Lowest energy at 5/2 flux quanta per cell in a rectangular lattice with plane group pm

A spinless charge in the infinite plane has H = (−i∇ − A)² + V, with

V = 0.05 C₁ + 0.05 C₂ + 0.05 C₃
C₁ = cos y
C₂ = sin y
C₃ = cos x sin y

The coordinates are the phases bᵢ·r of the cell's reciprocal basis, so ∇² = ∂x² + 0.5∂y², with energies in units of ħ²b₁²/2m. Reciprocal vectors G = (h, j) have integer entries, and |G|² = h² + 0.5j². Lengths are in units of 1/b₁. The field B = curl A is uniform, and B times the cell's area is 2π × 5/2. Bound the bottom E₀ of the spectrum.

Bounds are rounded outwards (lower ones down, upper ones up) unless marked ≈, and the factors exp(−X/2) and √(1 − exp(−X)) below are rounded up. Percentages come from the printed numbers.

The cell's area is 4π²/√0.5, so B ≈ 0.28134885, and without V the Landau levels are (2n + 1)B. Term by term V ≥ −(0.05×1 + 0.05×1 + 0.05×1) = −0.15, and subdividing the cell proves V ≥ v = −0.112. Hence E₀ ≥ B + v ≥ 0.1693. By the diamagnetic inequality, E₀ is also at least its value with no field, which plane waves put above −0.0054. To mix the two, let K = (−i∇ − A)² ≥ B and write H = 0.9K + (0.1K + V). The bracket is at least the bottom of −0.1∇² + V, which plane waves put above −0.0372. So E₀ ≥ 0.9B − 0.0372 ≥ 0.2160, better than either.

Let P project on the lowest Landau level. It turns a wave exp(iG·r) into exp(−X/2) times a unitary, with X = |G|²/2B. These are the waves of V and V²:

wave | G² | sum of coefficients' sizes ≤ | X | exp(−X/2) ≤
C₁ | 0.5 | 1 | 0.8886 | 0.642
C₂ | 0.5 | 1 | 0.8886 | 0.642
C₃ | 1.5 | 1 | 2.666 | 0.264
C₄ = cos x | 1 | 1 | 1.777 | 0.412
C₅ = cos 2y | 2 | 1 | 3.55 | 0.170
C₆ = sin 2y | 2 | 1 | 3.55 | 0.170
C₇ = cos x cos 2y | 3 | 1 | 5.33 | 0.070
C₈ = cos x sin 2y | 3 | 1 | 5.33 | 0.070
C₉ = cos 2x | 4 | 1 | 7.11 | 0.029
C₁₀ = cos 2x cos 2y | 6 | 1 | 10.7 | 0.005

So ‖PVP‖ ≤ 0.05×0.642 + 0.05×0.642 + 0.05×0.264 = 0.0774. Each wave leaks out of the level with amplitude √(1 − exp(−X)), so the squared coupling to higher levels is at most (0.05×0.768 + 0.05×0.768 + 0.05×0.965)² ≤ 0.01564. It's also at most ‖PV²P‖, and
V² = 0.003125 + 0.0025 C₄ − 0.000625 C₅ + 0.0025 C₆ − 0.0025 C₇ + 0.0025 C₈ + 0.000625 C₉ − 0.000625 C₁₀
makes that at most 0.003125 + 0.0025×0.412 + 0.000625×0.17 + 0.0025×0.17 + 0.0025×0.07 + 0.0025×0.07 + 0.000625×0.029 + 0.000625×0.005 ≤ 0.00506. The two blocks of H are at least B − 0.0774 ≥ 0.20394 and 3B + v ≥ 0.73204. The 2×2 matrix with that diagonal and squared coupling 0.00506 gives E₀ ≥ 0.1945, which is no improvement. From above, the level's Gaussian state damps each wave by exp(−X). Centred at (0, 4/3)π, where C₁ ≈ −0.500, C₂ ≈ −0.866 and C₃ ≈ −0.866, it gives E₀ ≤ 0.2503.

The unitaries for (1, 0) and (0, 1) commute up to exp(±2πi × 2/5), so they reduce to 5×5 clock and shift matrices, times phases exp(iθ₁) and exp(iθ₂). Now let P keep N levels. At each θ, Ritz's method gives an upper bound. Any E < (2N + 1)B + v is a lower one if no eigenvalue falls below it on subtracting [PV²P − (PVP)²]/[(2N + 1)B + v − E] (Schur). The best state's energy is stationary in θ, so a grid of half-spacing δ misses it by at most ½Σ|V(G)|(|h| + |j|)²δ² ≈ 0.135δ², an allowance that the lower bounds include.

N | (2N + 1)B + v | E₀ ≥ | E₀ ≤ | width/(B − E₀) | allowance for θ | time
1 | 0.73 | 0.2324 | 0.2355 | 6.6% | 1.8×10⁻⁵ | 0.2 s
2 | 1.29 | 0.2339 | 0.2353 | 3.0% | 1.8×10⁻⁵ | 0.2 s
4 | 2.42 | 0.23418 | 0.23431 | 0.28% | 2.0×10⁻⁶ | 0.98 s
8 | 4.67 | 0.2342011 | 0.2342041 | 0.0064% | 2.0×10⁻⁶ | 2.3 s
20 | 11.42 | 0.2342012 | 0.2342033 | 0.0045% | 2.0×10⁻⁶ | 13 s

So 0.2342012 ≤ E₀ ≤ 0.2342033, and the lattice lowers the energy by between 0.0471455 and 0.0471477. The lowest level's upper bound alone finds 97% of the proved 0.0471455. At other fields:

flux quanta | B | E₀ | B − E₀
0 | 0 | [−0.0054, −0.0053] | [0.0053, 0.0054]
2 | 0.22508 | [0.1822, 0.1824] | [0.0426, 0.0429]
5/2 | 0.28134885 | [0.2342012, 0.2342033] | [0.0471455, 0.0471477]
6 | 0.67524 | [0.6097, 0.6099] | [0.0653, 0.0656]